A ring of 12 squares around 1/4 of a flux quantum

A B C ·
D ○ E F
G H I J
K L · ·

A flux f = 1/4 threads the hole ○, and the lettered unit squares are field-free, with Neumann walls. Bound the lowest eigenvalue λ₁ of the continuum magnetic Laplacian.

Bounds, including those on the difference between two levels, are rounded outwards (lower ones down, upper ones up). Gaps and that difference come from the printed bounds.

For an upper bound, let ψ have constant modulus, and let its phase change only across the strips from the hole to the outside: B and D of length 1; EF and HL of length 2. They add like resistors, to Σ1/length = 3, so λ₁ ≤ (π/2)²/(12×3) ≤ 0.0686.

From below, split ψ into its means on the squares and a remainder, which costs at least π². That gives 1/λ₁ ≤ 1/a + 1/π², where a is the lowest level of the squares' graph Laplacian, with the phase π/2 on GH and KL. Less 0.0267, that matrix has these Gaussian pivots:

square | neighbours | diagonal | pivot
A | B D | 1.9733 | 1.973
B | A C | 1.9733 | 1.467
C | B E | 1.9733 | 1.291
D | A G | 1.9733 | 1.199
E | C F I | 2.9733 | 2.139
F | E J | 1.9733 | 1.506
G | D H K | 2.9733 | 2.109
H | G I L | 2.9733 | 2.499
I | E H J | 2.9733 | 1.950
J | F I | 1.9733 | 0.419
K | G L | 1.9733 | 1.328
L | H K | 1.9733 | 0.00090

All 12 are positive, so a > 0.0267 and λ₁ ≥ 0.0266. On Crouzeix–Raviart triangles of diameter h:

h | edges | Liu's bound | linear Ritz | gap/Ritz | time
1 | 82 | 0.0303 | 0.0407 | 26% | 10 ms
1/2 | 308 | 0.0328 | 0.0370 | 11% | 30 ms
1/4 | 1192 | 0.0340 | 0.0357 | 4.8% | 40 ms
1/8 | 4688 | 0.03447 | 0.03514 | 1.9% | 0.1 s

Given Liu's bound on a higher level, Lehmann–Goerisch with quartic elements encloses two.

f | graph bound | given | λ₁ | λ₂ | strips' bound
1/16 | 0.00170 | λ₃ ≥ 0.57 | 0.002227 to 0.002228 | 0.4319 to 0.4321 | π²/2304 ≤ 0.00429
1/8 | 0.00680 | λ₃ ≥ 0.603 | 0.008872 to 0.008874 | 0.3958 to 0.3960 | π²/576 ≤ 0.0172
1/4 | 0.0266 | λ₃ ≥ 0.672 | 0.03479 to 0.03480 | 0.3120 to 0.3121 | π²/144 ≤ 0.0686
3/8 | 0.0570 | λ₃ ≥ 0.723 | 0.07437 to 0.07438 | 0.2339 to 0.2340 | π²/64 ≤ 0.155
7/16 | 0.0728 | λ₃ ≥ 0.737 | 0.09477 to 0.09479 | 0.2036 to 0.2037 | 49π²/2304 ≤ 0.210
1/2 | 0.0809 | λ₃ ≥ 0.741 | 0.1049 to 0.1050 | 0.1900 to 0.1901 | π²/36 ≤ 0.275

At f = 1/2 they avoid crossing by 0.0850 to 0.0852, and the lower quartic state has these probabilities, in percent and uncertified:

 0.3  1.0  4.8    ·
 3.0    ○  9.3 11.8
 8.7 11.1 12.3 13.2
11.9 12.6    ·    ·